Degenerate orbitals and ferromagnetism on a graph of six sites and nine bonds

N electrons have the one-particle Hamiltonian T for each spin, and a repulsion U > 0 on every site. Find the lowest eigenvalue E₀ and all ground states for
  (a) T = (c₁†c₂ + c₁†c₃ + c₁†c₄ + 2c₂†c₃ + c₂†c₄ + c₂†c₅ + c₂†c₆ + c₃†c₄ + c₃†c₆ + h.c.) + 2c₂†c₂ + c₃†c₃; N = 3
  (b) T = (c₁†c₂ − c₁†c₃ − c₁†c₄ + c₂†c₃ − c₂†c₄ + c₂†c₅ − 2c₂†c₆ + c₃†c₄ − c₃†c₆ + h.c.) + 5c₂†c₂ + c₃†c₃; N = 3
  (c) T = (c₁†c₂ + c₁†c₃ + 2c₁†c₄ + 3c₂†c₃ + 2c₂†c₄ + c₂†c₅ + 2c₂†c₆ + 2c₃†c₄ + c₃†c₆ + h.c.) + 5c₂†c₂ + c₃†c₃ + 3c₄†c₄; N = 3
  (d) T = (2c₁†c₂ − c₁†c₃ + c₁†c₄ − c₂†c₃ + 2c₂†c₄ + c₂†c₅ − c₂†c₆ − c₃†c₄ − c₃†c₆ + h.c.) + 5c₂†c₂ + c₃†c₃; N = 3

(a) With b = c₁ + c₂ + c₃ + c₄, c₂ + c₅, c₂ + c₃ + c₆, Σ b†b has T's hoppings and the diagonal (1, 3, 2, 1, 1, 1). So T = Σ b†b − Σ c†c, and as the squares and the repulsion are nonnegative, E₀ ≥ −N = −3. Equality requires that no site is doubly occupied, and that all electrons are in orbitals that every b annihilates. These are spanned by
  φ₁ = (−1, 0, 0, 1, 0, 0)
  φ₂ = (0, −1, 1, 0, 1, 0)
  φ₃ = (1, 0, −1, 0, 0, 1)
Filling each with spin up reaches the bound. Sites 4, 5 and 6 belong to one orbital each, so in a ground state each orbital has just one electron. Where two orbitals overlap, avoiding double occupancy then makes their spins symmetric (Mielke and Tasaki). Overlaps link φ₁ and φ₃ at site 1; φ₂ and φ₃ at site 3, so the ground states are one multiplet of spin 3/2, at E₀ = −3.

(b) With b = c₁ + c₂ − c₃ − c₄, c₂ + c₅, 2c₂ + c₃ − c₆, Σ b†b has T's hoppings and the diagonal (1, 6, 2, 1, 1, 1). So T = Σ b†b − Σ c†c, and E₀ ≥ −N = −3. The null orbitals are
  φ₁ = (1, 0, 0, 1, 0, 0)
  φ₂ = (3, −1, 2, 0, 1, 0)
  φ₃ = (1, 0, 1, 0, 0, 1)
Sites 4, 5 and 6 belong to one orbital each. Some of the overlaps link φ₁ and φ₂ at site 1; φ₁ and φ₃ at site 1, so the ground states are one multiplet of spin 3/2, at E₀ = −3.

(c) With b = c₁ + c₂ + c₃ + 2c₄, c₂ + c₅, 2c₂ + c₃ + c₆, Σ b†b has T's hoppings and the diagonal (1, 6, 2, 4, 1, 1). So T = Σ b†b − Σ c†c, and E₀ ≥ −N = −3. The null orbitals are
  φ₁ = (−2, 0, 0, 1, 0, 0)
  φ₂ = (−1, −1, 2, 0, 1, 0)
  φ₃ = (1, 0, −1, 0, 0, 1)
Sites 4, 5 and 6 belong to one orbital each. Some of the overlaps link φ₁ and φ₂ at site 1; φ₁ and φ₃ at site 1, so the ground states are one multiplet of spin 3/2, at E₀ = −3.

(d) With b = c₁ + 2c₂ − c₃ + c₄, c₂ + c₅, c₂ + c₃ − c₆, Σ b†b has T's hoppings and the diagonal (1, 6, 2, 1, 1, 1). So T = Σ b†b − Σ c†c, and E₀ ≥ −N = −3. The null orbitals are
  φ₁ = (−1, 0, 0, 1, 0, 0)
  φ₂ = (3, −1, 1, 0, 1, 0)
  φ₃ = (1, 0, 1, 0, 0, 1)
Sites 4, 5 and 6 belong to one orbital each. Some of the overlaps link φ₁ and φ₂ at site 1; φ₁ and φ₃ at site 1, so the ground states are one multiplet of spin 3/2, at E₀ = −3.